Certifying the spin gap of m-terphenyl in the Pariser–Parr–Pople model

The molecule is C₁₈H₁₄, with the SMILES c1ccc(-c2cccc(-c3ccccc3)c2)cc1. Its 18 carbons, numbered in that order, have one π orbital each, and the 20 bonds are 1–2–…–15, 17–18, 1–18, 4–17, 5–16, 9–16 and 10–15. The Hamiltonian is H = −t Σ hᵢⱼ + U Σ nᵢ↑nᵢ↓ + Σ Vᵢⱼ(nᵢ − 1)(nⱼ − 1), where hᵢⱼ = Σσ (c†ᵢσ cⱼσ + h.c.) hops along a bond. Here t = 2.4 eV and U = 11.13 eV. The geometry is idealized as flat, with bonds of 1.4 Å, regular rings and radial bonds from the rings; 3–4–5–6 and 8–9–10–15 are trans. The last sum has each pair of atoms once. At r Å apart, Vᵢⱼ is the Mataga–Nishimoto form U/(1 + Ur/14.4) rounded to 0.01 eV, which at the shortest distances gives 5.35 eV at 1.40 Å, 3.87 eV at 2.425 Å and 3.52 eV at 2.80 Å.

For 18 π electrons in this finite lattice model, E(M) is the lowest energy with Sᶻ = M, that is, with total spin at least M. Is the ground state a singlet, and by what margin?

Bounds are rounded outwards (lower ones down, upper ones up). Gaps and ratios come from the rounded numbers.

The Hückel levels are ±5.660, ±5.126, ±4.435, ±3.394, ±2.878, ±2.400 (twice), ±1.837 and ±1.589 eV, so 18 free electrons close a shell below a gap of 3.178 eV. Atoms 1, 3, 5, 7, 9, 11, 13, 15 and 17 form one sublattice, against nine in the other, so Ovchinnikov's rule suggests S = 0.

Free electrons have −59.44 eV at M = 0 and −56.26 eV at M = 1. With the interaction, matrix-product states of bond dimension 200 give E(0) ≤ −36.779 eV and E(1) ≤ −34.585 eV.

The trial states suggest Δ = E(1) − E(0) ≈ 2.194 eV, but a positive lower bound on Δ needs a lower bound on E(1) above −36.779 eV. We minimize ⟨H⟩ over moments for which ⟨A†B⟩ is a positive semidefinite matrix, and verify the dual solution in interval arithmetic. The sector enters as ⟨A†Z⟩ = 0 for Z = Σnᵢ − 18 and, for M = 1, the total Sᶻ − 1. Moments are averaged over particle–hole conjugation and the twofold symmetry of H. Rung 0 draws A and B from 1, cᵢσ, nᵢ, nᵢ↑nᵢ↓, cᵢ↑cᵢ↓ and the spins Sᵢ, and each later rung adds a family, all together with adjoints, spin-rotated images and i ↔ j.

rung | added | moments | seconds | E(0) ≥ | E(1) ≥ | Δ ≥ | Δ ≤
0 | – | 375 and 660 | 0.6 | −59.439 | −56.260 | −19.481 | 24.854
1 | nᵢ↓cᵢ↑ on the 18 atoms | 488 and 895 | 1 | −43.022 | −41.644 | −4.865 | 8.437
2 | c†ᵢσ cⱼσ′ and cᵢσ cⱼσ′ on the 20 bonds | 1206 and 2525 | 14 | −39.729 | −38.209 | −1.430 | 5.144
3 | Sᶻᵢcⱼ↑ + S⁻ᵢcⱼ↓ on the 20 bonds | 1690 and 3503 | 27 | −38.460 | −36.957 | −0.178 | 3.875

No rung proves Δ > 0: the last leaves 2.372 eV between the bounds on E(1), which is 1.1 times the expected gap. The differences of each rung's two lower bounds, 1.378, 1.520 and 1.503 eV from rung 1 on, are only estimates. At rung 1, a rotation-invariant mixture with only ⟨S²⟩ ≥ 2 has 488 moments and gives E(1) ≥ −43.022 eV, a loss of 1.378 eV.

Some uncertified moments at rung 3, beside the symmetry-averaged trial states', are:

moment | M = 0, optimum | M = 0, trial | M = 1, optimum | M = 1, trial
⟨Sᶻ₁⟩ | 0.000 | 0.000 | 0.078 | 0.081
⟨Sᶻ₂⟩ | 0.000 | 0.000 | 0.021 | −0.004
⟨Sᶻ₃⟩ | 0.000 | 0.000 | 0.063 | 0.063
⟨Sᶻ₄⟩ | 0.000 | 0.000 | 0.044 | 0.032
⟨Sᶻ₅⟩ | 0.000 | 0.000 | 0.038 | 0.064
⟨Sᶻ₆⟩ | 0.000 | 0.000 | 0.112 | 0.151
⟨Sᶻ₇⟩ | 0.000 | 0.000 | 0.019 | 0.007
⟨Sᶻ₁₁⟩ | 0.000 | 0.000 | 0.063 | 0.063
⟨h₁₂⟩ | 1.205 | 1.213 | 1.131 | 1.130
⟨h₁,₁₈⟩ | 1.205 | 1.213 | 1.131 | 1.130
⟨h₂₃⟩ | 1.240 | 1.232 | 1.223 | 1.246
⟨h₃₄⟩ | 1.139 | 1.160 | 1.024 | 0.996
⟨h₄₅⟩ | 0.726 | 0.626 | 0.854 | 0.859
⟨h₄,₁₇⟩ | 1.139 | 1.160 | 1.024 | 0.996
⟨h₅₆⟩ | 1.127 | 1.153 | 0.977 | 0.854
⟨h₅,₁₆⟩ | 1.156 | 1.171 | 1.060 | 1.015

For the plain Hubbard model on the same graph, in units of t, the first rungs give these lower bounds on Δ.

model | E(0) ≤ | E(1) ≤ | difference | rung 1 | rung 2
Hubbard, U = 1t | −20.556 | −19.355 | 1.201 | 0.685 | 0.712
Hubbard, U = 2t | −16.941 | −15.929 | 1.012 | −0.101 | −0.037
Hubbard, U = 4t | −11.571 | −10.973 | 0.598 | −1.256 | −1.184